Sharing the kinetic energy among the terms of the potential −2/√r + 0.5r + r²

In the continuum in three dimensions, H = −∇² + V(r) (ħ = 1, mass ½), with V(r) = −2/√r + 0.5r + r². Bound the lowest level E for ℓ = 0, ℓ = 4 and ℓ = 6 by splitting H into three one-term problems. Errors, in brackets, are relative to the kinetic energy.

Bounds are rounded outwards (lower ones down, upper ones up), and the scaled levels ε are rounded down. Errors come from the printed numbers.

Give each term a share x of T = −∇². The lowest level of a sum is at least the sum of the lowest levels, which by scaling are 2^(4/3) ε/x^(1/3) for −2/√r, 0.5^(2/3) x^(1/3) ε for 0.5r and √x ε for r². Each ε is the level for coefficients of unit size. It depends on λ, where the centrifugal term is (λ² − ¼)/r². For r², ε = 2 + 2λ. Validated node counts bound ε from below in the other cases. The best shares make ⟨T⟩ equal in the pieces' own ground states. Next, λ²/r² can have its own shares y, so that a piece's kinetic part is proportional to x(−d²/dr² − 1/(4r²)) + yλ²/r², and its own λ is λ√(y/x). The best y make the pieces agree on ⟨1/r²⟩ too. Moments are uncertified, as is a piece's slack, which is its energy in the true state minus its lowest level. Errors are measured from the middle of the true level's interval.

For ℓ = 0, λ = 0.5, and the true level has 1.400084 < E < 1.400085, ⟨T⟩ ≈ 1.96 and ⟨1/r²⟩ ≈ 2.86. With ε = −0.438042, 2.3381 and 3, equal shares give −1.592 + 1.021 + 1.732, or E ≥ 1.16 (12%), and ⟨T⟩ ≈ 1.59, 1.02 and 2.60. Shares 0.286, 0.126 and 0.588 give −1.6753 + 0.7384 + 2.3004, or E ≥ 1.363 (1.9%), with ⟨T⟩ ≈ 1.95, 1.95 and 1.96, and ⟨1/r²⟩ ≈ 3.46, 2.82 and 2.61. With both kinds of share:
term | x | y | own λ | ε | level | ⟨1/r²⟩ | share of slack
−2/√r | 0.22 | 0.398 | 0.67251 | −0.398358 | −1.6628 | 2.89 | 74%
0.5r | 0.13 | 0.12 | 0.48038 | 2.31599 | 0.7391 | 2.89 | 1%
r² | 0.65 | 0.482 | 0.43056 | 2.86112 | 2.3067 | 2.88 | 25%
This sums to E ≥ 1.383 (0.87%), so y removes 54% of the error. The radial function exp(−½(r/b)²) has ⟨H⟩ ≈ 1.5/b² − 2.04553/√b + 0.56419b + 1.5b². At b = 0.877 that is 1.9503 − 2.1843 + 0.4948 + 1.1537, so E ≤ 1.415 (0.76%). The radial function exp(−½(r/b)^1.8) has ⟨H⟩ ≈ 1.241215315/b² − 1.96716746/√b + 0.6177641b + 1.8229296b². At b = 0.797 that is 1.9540267 − 2.2034955 + 0.4923580 + 1.1579413, so E ≤ 1.40084 (0.039%).

For ℓ = 4, λ = 4.5, and the true level has 10.763009 < E < 10.763010, ⟨T⟩ ≈ 5.97 and ⟨1/r²⟩ ≈ 0.242. With ε = −0.159171, 5.79442 and 11, equal shares give −0.578 + 2.531 + 6.351, or E ≥ 8.30 (41%), and ⟨T⟩ ≈ 0.578, 2.53 and 9.53. Shares 0.0579, 0.0921 and 0.85 give −1.03676 + 1.64845 + 10.14150, or E ≥ 10.7531 (0.17%), with ⟨T⟩ ≈ 5.97, 5.97 and 5.97, and ⟨1/r²⟩ ≈ 0.259, 0.247 and 0.241. With both kinds of share:
term | x | y | own λ | ε | level | ⟨1/r²⟩
−2/√r | 0.026 | 0.0644 | 7.0822 | −0.121211 | −1.030997 | 0.242
0.5r | 0.077 | 0.0954 | 5.0089 | 6.15487 | 1.649539 | 0.242
r² | 0.897 | 0.8402 | 4.3552 | 10.7103 | 10.143734 | 0.242
This sums to E ≥ 10.76227 (0.012%), so y removes 93% of the error. The radial function r⁴ exp(−½(r/b)^1.9) has ⟨H⟩ ≈ 4.7437926/b² − 1.29829/√b + 1.233201b + 6.3795576b². At b = 0.892 that is 5.962055 − 1.374641 + 1.100015 + 5.075984, so E ≤ 10.76342 (0.0069%).

For ℓ = 6, λ = 6.5, and the true level has 15.079683 < E < 15.079684, ⟨T⟩ ≈ 8.00 and ⟨1/r²⟩ ≈ 0.165. With ε = −0.127737, 7.1559 and 15, equal shares give −0.464 + 3.126 + 8.660, or E ≥ 11.32 (47%), and ⟨T⟩ ≈ 0.464, 3.13 and 13.0. Shares 0.0394, 0.0814 and 0.8792 give −0.945928 + 1.953675 + 14.064850, or E ≥ 15.0725 (0.090%), with ⟨T⟩ ≈ 8.00, 8.00 and 8.00, and ⟨1/r²⟩ ≈ 0.173, 0.167 and 0.164. With both kinds of share:
term | x | y | own λ | ε | level | ⟨1/r²⟩
−2/√r | 0.017 | 0.0426 | 10.289 | −0.0960919 | −0.941695 | 0.165
0.5r | 0.066 | 0.0838 | 7.3243 | 7.67998 | 1.955186 | 0.165
r² | 0.917 | 0.8736 | 6.3443 | 14.6886 | 14.065821 | 0.165
This sums to E ≥ 15.07931 (0.0047%), so y removes 95% of the error. The radial function r⁶ exp(−½(r/b)²) has ⟨H⟩ ≈ 7.5/b² − 1.234873/√b + 1.34669b + 7.5b². At b = 0.968 that is 8.004064 − 1.255118 + 1.303596 + 7.027680, so E ≤ 15.08023 (0.0068%).